Two-electron density-matrix bounds for fluorodiacetylene (C₄HF) with C4–F at 1.5 Å, (10e, 10o)

The model geometry is linear, with these bond lengths in Å: C1–C2 1.20; C2–C3 1.36; C3–C4 1.20; C4–F 1.28; C1–H 1.05. From there C4–F is set to 1.5 Å, the pieces moving rigidly. H is the Coulomb Hamiltonian of 10 electrons in the 10 natural orbitals of a ¹A₁ CASSCF/6-31G solution, with 12 inner orbitals (10 a₁, 1 b₁, 1 b₂) kept full. This finite model is defined by its integrals in double precision, and its lower bounds say nothing about the continuum.

Orbitals (C2v labels; main atomic weights):
1 (b₁), 2 (b₂): π(C–C); C2 2p 34%, C3 2p 32%, C1 2p 19%
3 (a₁): σ(C4–F); F 2p 66%, C4 2p 19%
4 (b₁), 5 (b₂): π(C1–C2, C3–C4); C4 2p 33%, C1 2p 31%, C3 2p 19%
6 (b₁), 7 (b₂): π*(C1–C2, C3–C4); C4 2p 32%, C1 2p 32%, C3 2p 18%
8 (a₁): σ*(C4–F); F 2p 32%, C4 2p 31%, C4 2s 28%
9 (b₁), 10 (b₂): π*(C–C); C2 2p 33%, C3 2p 31%, C1 2p 19%

The determinant Φ with occupations |2222200000⟩ lies at −251.2058 hartree. E is H's lowest singlet eigenvalue, in millihartree (mEh) from there, and −E will be called the correlation energy. How closely does each positivity condition bound E, and what does it forbid?

Energy bounds are rounded outwards (lower ones down, upper ones up). The gaps and percentages that follow come from the printed numbers, and are rounded down where marked ≥.

⟨H⟩ is linear in the one- and two-electron density matrices (the moments), so its minimum under conditions that every state obeys is a lower bound, here certified in interval arithmetic. The minimizing moments are called the optimum. With annihilators a, occupations n = a†a and their total N, ⟨B†B⟩ ≥ 0 for any linear combination B of monomials aa (D), a†a† (Q) or a†a (G). For aaa (T1) or a†aa (T2), the three-electron terms cancel in ⟨B†B + BB†⟩ ≥ 0. The moments are spin-invariant, and obey the sum rules ⟨X(N − 10)⟩ = ⟨XS_z⟩ = 0 for X = 1 or a†a. So the 10 electrons form 15 singlet and 30 triplet pairs, as do the 10 holes. The 806 distinct moments fill blocks of these sizes.
operators | A₁ | A₂ | B₁ | B₂
D, Q, spin 0 | 23 | 16 | 8 | 8
D, Q, spin 1 | 13 | 16 | 8 | 8
G, spin 0 | 36 | 32 | 16 | 16
G, spin 1 | 36 | 32 | 16 | 16
T1, spin 1/2 | 66 | 64 | 100 | 100
T1, spin 3/2 | 24 | 32 | 32 | 32
T2, spin 1/2 | 200 | 192 | 304 | 304
T2, spin 3/2 | 90 | 96 | 132 | 132

H couples Φ by V = 227 mEh to a function with occupations |2202200200⟩ that lies Δ = 1324 above it, so those two alone reach about Δ/2 − √(V² + Δ²/4) = −38. Full CI (5,068 ¹A₁ functions) gives a state Ψ with the leading weights |2222200000⟩ 0.847, |2202200200⟩ 0.023, |2221111000⟩ 0.014, |1221210010⟩ 0.014, |2122101001⟩ 0.014, |2220220000⟩ 0.012 and occupations 1.948, 1.948, 1.939, 1.918, 1.918, 0.088, 0.088, 0.061, 0.046, 0.046. Ψ proves E ≤ −194.992 and is numerically exact, so a lower bound's gap to that is its own slack. Among cheaper upper bounds, CISD (111 functions) gives −173, CISDT (555 functions) gives −174 and CISDTQ (1,745 functions) gives −193.65.

In the ladder, Pauli caps each spin orbital at one electron. An eigenvalue is the least value of a condition's mean square over B with coefficients of norm 1, and the last column has those below −10⁻⁵ of the next two conditions, at each optimum.
conditions | E ≥ | gap | gap over −E | seconds | eigenvalues
D | −7086 | 6891.008 | 3534% | 0.6 | Q −4.0, G −14
D+Pauli | −5630 | 5435.008 | 2787% | 0.3 | Q −1.0, G −6.7
DQ | −3405 | 3210.008 | 1646% | 0.4 | G −4.0, T1 −0.50
DG | −223.8 | 28.808 | 15% | 0.5 | Q −0.053, T1 −0.051
DQG | −216.2 | 21.208 | 11% | 0.6 | T1 −0.012, T2 −0.020
DQG+T1 | −205.69 | 10.698 | 5.5% | 1.6 | T2 −0.0089
DQG+T2 | −196.971 | 1.979 | 1.0% | 13 | –
DQG+T1+T2 | −196.971 | 1.979 | 1.0% | 14 | –

D alone lets orbital 3 [σ(C4–F)] hold 4.80 electrons, and Pauli closes 21% of the D gap.

The D+Pauli optimum violates Q, for example on orbital 3 [σ(C4–F)]. For B = a†₃↑a†₃↓, B†B = (1−n₃↑)(1−n₃↓) = 1 − n₃↑ − n₃↓ + n₃↑n₃↓ has the mean 0.027 in Ψ, but −0.968 in that optimum. In all, Q closes 41% of the D+Pauli gap. Imposing this inequality alone gives E ≥ −5212, or 19% of the gain from Q.

The DQ optimum violates G, for example on orbitals 2 [π(C–C)], 5 [π(C1–C2, C3–C4)], 6 [π*(C1–C2, C3–C4)] and 9 [π*(C–C)]. Take B₁ = a†₂↑a₉↓ and B₂ = a†₅↑a₆↓.
rounded mean of | Ψ | DQ
B₁†B₁ = (1−n₂↑)n₉↓ = n₉↓ − n₂↑n₉↓ | 0.004 | −0.044
B₂†B₂ = (1−n₅↑)n₆↓ = n₆↓ − n₅↑n₆↓ | 0.010 | −0.265
B₁†B₂ = a†₉↓a₂↑a†₅↑a₆↓ = −a†₅↑a†₉↓a₆↓a₂↑ | 0.005 | 0.866
The last column's −0.265 for B₂ is already impossible, and the cross term makes it worse. For B = B₁ − B₂, ⟨B†B⟩ = −0.044 − 0.265 − 2×0.866 = −2.041, against 0.004 in Ψ. In all, G closes 99.3% of the DQ gap. Imposing this 2×2 block alone gains next to nothing. All of G on these 4 orbitals gains next to nothing.

The DG optimum violates Q, for example on orbitals 3 [σ(C4–F)] and 8 [σ*(C4–F)]. For B = a†₃↑a†₈↓, B†B = (1−n₃↑)(1−n₈↓) = 1 − n₃↑ − n₈↓ + n₃↑n₈↓ has the mean 0.002 in Ψ, but −0.007 in that optimum. In all, Q closes 26% of the DG gap. Imposing this inequality alone gives E ≥ −221.5, or 30% of the gain from Q. All of Q on these 2 orbitals gives E ≥ −221.1, or 36% of that gain.

The DQG optimum violates T1, for example on orbitals 3 [σ(C4–F)], 6 [π*(C1–C2, C3–C4)] and 8 [σ*(C4–F)]. For B = a₈↑a₆↑a₃↓ (braces are anticommutators), {B†, B} = n₃↓n₆↑n₈↑ + (1−n₃↓)(1−n₆↑)(1−n₈↑) = 1 − n₃↓ − n₆↑ − n₈↑ + n₃↓n₆↑ + n₃↓n₈↑ + n₆↑n₈↑ has the mean 0.001 in Ψ, but −0.003 in that optimum. In all, T1 closes 50% of the DQG gap. Imposing this inequality alone gains next to nothing. All of T1 on these 3 orbitals gives E ≥ −216.0, or 1.9% of the gain from T1.

The DQG optimum violates T2, for example on orbitals 3 [σ(C4–F)], 4 [π(C1–C2, C3–C4)] and 8 [σ*(C4–F)]. For B = a†₄↓a₈↑a₃↑, {B†, B} = n₃↑(1−n₄↓)n₈↑ + (1−n₃↑)n₄↓(1−n₈↑) = n₄↓ − n₃↑n₄↓ + n₃↑n₈↑ − n₄↓n₈↑ has the mean 0.001 in Ψ, but −0.002 in that optimum. In all, T2 closes 91% of the DQG gap. Imposing this inequality alone gains next to nothing. All of T2 on these 3 orbitals gains next to nothing.

The DQG+T1 optimum violates T2, for example on orbitals 3 [σ(C4–F)], 4, 5 [π(C1–C2, C3–C4)], 6, 7 [π*(C1–C2, C3–C4)] and 8 [σ*(C4–F)]. Take B₁ = a†₄↓a₆↓a₃↑, B₂ = a†₅↓a₇↓a₃↑ and B₃ = a†₃↓a₈↓a₃↑.
rounded mean of | Ψ | DQG+T1
{B₁†, B₁} = n₃↑(1−n₄↓)n₆↓ + (1−n₃↑)n₄↓(1−n₆↓) = n₄↓ − n₃↑n₄↓ + n₃↑n₆↓ − n₄↓n₆↓ | 0.05198 | 0.05817
{B₂†, B₂} = n₃↑(1−n₅↓)n₇↓ + (1−n₃↑)n₅↓(1−n₇↓) | 0.05198 | 0.05817
{B₃†, B₃} = n₃↑(1−n₃↓)n₈↓ + (1−n₃↑)n₃↓(1−n₈↓) | 0.00333 | 0.00337
{B₁†, B₂} = −[n₃↑ + (1−n₃↑)]a†₅↓a†₆↓a₇↓a₄↓ = −a†₅↓a†₆↓a₇↓a₄↓ | −0.01857 | −0.02211
{B₁†, B₃} = −[n₃↑ + (1−n₃↑)]a†₃↓a†₆↓a₈↓a₄↓ = −a†₃↓a†₆↓a₈↓a₄↓ | −0.00848 | −0.01191
{B₂†, B₃} = −[n₃↑ + (1−n₃↑)]a†₃↓a†₇↓a₈↓a₅↓ = −a†₃↓a†₇↓a₈↓a₅↓ | 0.00848 | 0.01191
For B = B₁ − B₂ + 6B₃, the last column gives ⟨B†B + BB†⟩ = 0.05817 + 0.05817 + 36×0.00337 + 2×0.02211 − 12×0.01191 − 12×0.01191 = −0.00396, against 0.05746 in Ψ. In all, T2 closes 82% of the DQG+T1 gap. Imposing this 3×3 block alone gains next to nothing. All of T2 on these 6 orbitals gives E ≥ −205.59, or 1.1% of the gain from T2.

The optima's moments, here and above, are uncertified. In this selection, n with no arrow counts both spins, and S is an orbital's spin.
rounded mean of | Ψ | DQG+T1+T2 | DQG+T1 | DQG | DQ
n₁, n₂ | 1.948 | 1.946 | 1.944 | 1.940 | 1.000
n₃ | 1.939 | 1.939 | 1.938 | 1.933 | 1.000
n₄, n₅ | 1.918 | 1.915 | 1.905 | 1.898 | 1.000
n₆, n₇ | 0.088 | 0.091 | 0.098 | 0.106 | 1.000
n₈ | 0.061 | 0.062 | 0.066 | 0.070 | 1.000
n₉, n₁₀ | 0.046 | 0.048 | 0.050 | 0.054 | 1.000
a†₈↑a†₈↓a₃↓a₃↑ | −0.161 | −0.161 | −0.163 | −0.169 | 0.000
a†₆↑a†₆↓a₄↓a₄↑ | −0.111 | −0.113 | −0.118 | −0.135 | 0.000
a†₆↑a†₆↓a₁↓a₁↑ | −0.064 | −0.065 | −0.064 | −0.062 | 0.000
S₁·S₆ | −0.012 | −0.012 | −0.015 | −0.014 | 0.000
S₁·S₄ | −0.012 | −0.012 | −0.008 | −0.006 | 0.000

So −196.971 ≤ E ≤ −194.992. CISD provably holds at least 173/216.2 ≥ 80.0% of the correlation energy by DQG, and 173/196.971 ≥ 87.8% by DQG+T1+T2.